Is there a gap in a qutrit chain with the moves 01 ↔ 10 and 02 ↔ 11 ↔ 20?

Each site of an infinite chain has the states |0⟩, |1⟩, |2⟩, and H = Σhᵢ, where hᵢ acts on 2 consecutive sites as P₁ + P₂ + P₃, with orthogonal projectors on
P₁: 3|01⟩ − |10⟩
P₂: 3|02⟩ + 2|11⟩ + 2|20⟩
P₃: the span of |12⟩, |21⟩
Bound Δ, the infimum of the positive spectrum over all finite defects and domain walls between zero-energy states.

All bounds are rounded outwards (lower ones down, upper ones up). The percentage width comes from the printed bounds, as does the percentage after “at least”, which is rounded down.

The moves conserve the count N(1) + 2N(2). Up to period 3, the repeating patterns on which no term acts are 0 and 2.

Upper bounds. H maps a finite defect in such patterns only to other shapes and positions of it, and any positive level among these is at least Δ (z is the Bloch phase per step, tried at ±1). A search of hundreds of defects for low levels gave these examples:
- …000 1 000… only hops, in steps of 1. On it 10H = 10 − 3z − 3z⁻¹. At z = 1 this is 2/5.
- …222 0 222… and …222 11 222… form a closed class, which travels in steps of 1. On it 17H = [[13+6z+6z⁻¹,4+6z⁻¹], [4+6z,38]]. At z = −1 the lowest level is (39 − √1385)/34 ≤ 0.05249.
- …000 2 000… reaches more than 1000 shapes. Keeping 3, 10, 40, 200, 1000 of them, always adding the narrowest neighbour (widths up to 3, 10, 40, 200, 1000), and minimizing ⟨H²⟩/⟨H⟩, which ignores zero modes, gives Δ ≤ 0.0471742, 0.0471742, 0.0471742, 0.0471742, 0.0471742, the last at z = −1.

On 3 sites, h₁+h₂ splits the strings on which it acts into connected classes:
001 010 100: [[9,−3,0], [−3,10,−3], [0,−3,1]]/10, eigenvalues 0, 7/10, 13/10
002 011 020 101 110 200: [[90,60,60,0,0,0], [60,193,40,−51,0,0], [60,40,130,0,60,60], [0,−51,0,170,−51,0], [0,0,60,−51,57,40], [0,0,60,0,40,40]]/170, eigenvalues 0 (×2), 0.331, 0.947, 1.05, 1.67
012 021 102 111 120 201 210: [[323,0,−51,0,0,0,0], [0,260,0,60,0,60,0], [−51,0,107,60,60,0,0], [0,60,60,80,40,40,0], [0,0,60,40,210,0,0], [0,60,0,40,0,193,−51], [0,0,0,0,0,−51,187]]/170, eigenvalues 0.0984, 0.548, 0.740, 1.26, …
022 112 202 211 220: [[9,6,6,0,0], [6,21,4,0,0], [6,4,13,6,6], [0,0,6,21,4], [0,0,6,4,4]]/17, characteristic polynomial x(17x² − 28x + 7)(17x² − 40x + 19), eigenvalues 0, (14 − √77)/17, (20 − √77)/17, (14 + √77)/17, (20 + √77)/17
121 (and 1 more with this spectrum): 2
122 (and 1 more with this spectrum): 1

Lower bounds. Let εₘ be the least nonzero level of m consecutive terms with open ends. Terms more than 1 apart commute, so their products are ≥ 0, and ‖h‖ ≤ 1. Squaring the block and adding its translates, as Knabe did, then gives Δ ≥ (mεₘ − 1)/(m − 1), which no length below makes positive. More flexibly, a semidefinite program makes Σᵢⱼhᵢhⱼ/(m − |i − j|) − γΣhᵢ/m + Y⊗1 − 1⊗Y ≥ 0 on the block, where Y acts on the excited states of m − 1 terms, within each class of strings that they connect. Over all translates Y cancels and only distant products are missing, so H² ≥ γH and Δ ≥ γ.
m | largest matrix | εₘ ≥ | in the class of | unknowns in Y | γ | seconds
2 | 7 | 0.0984 | 012 | 4 | fails (≈ −0.55) | 0.03
3 | 19 | 0.0840 | 0012 | 55 | 0.0301 | 0.1
4 | 51 | 0.0766 | 00012 | 513 | 0.0471741 | 0.4
5 | 141 | 0.0716 | 000012 | – | not run | 0.1

What mattered at m = 4. Each version of that inequality is limited by a worst block state (uncertified), whose products at distance 0, 1, … add up to about the best γ, in units of its energy. With Y = 0 it has 41, 49, 8, 2% of its energy on successive terms, whereas Y forces equal shares.
version | % of its energy in the leading parts of h | products by distance | γ
Y = 0 | P₂: 44, P₃: 35, P₁: 21 | 1.000, −1.250, 0.033, 0.001 | none
no products beyond distance 1 | P₂: 73, P₃: 27 | 1.000, −1.124 | none
full | P₂: 79, P₁: 21 | 1.0000, −0.9899, 0.0370, ≈0 | 0.0471741

So 0.0471741 ≤ Δ ≤ 0.0471742, a width of under 0.001% of the upper bound. The level ε₅ exceeds Δ by at least 51%.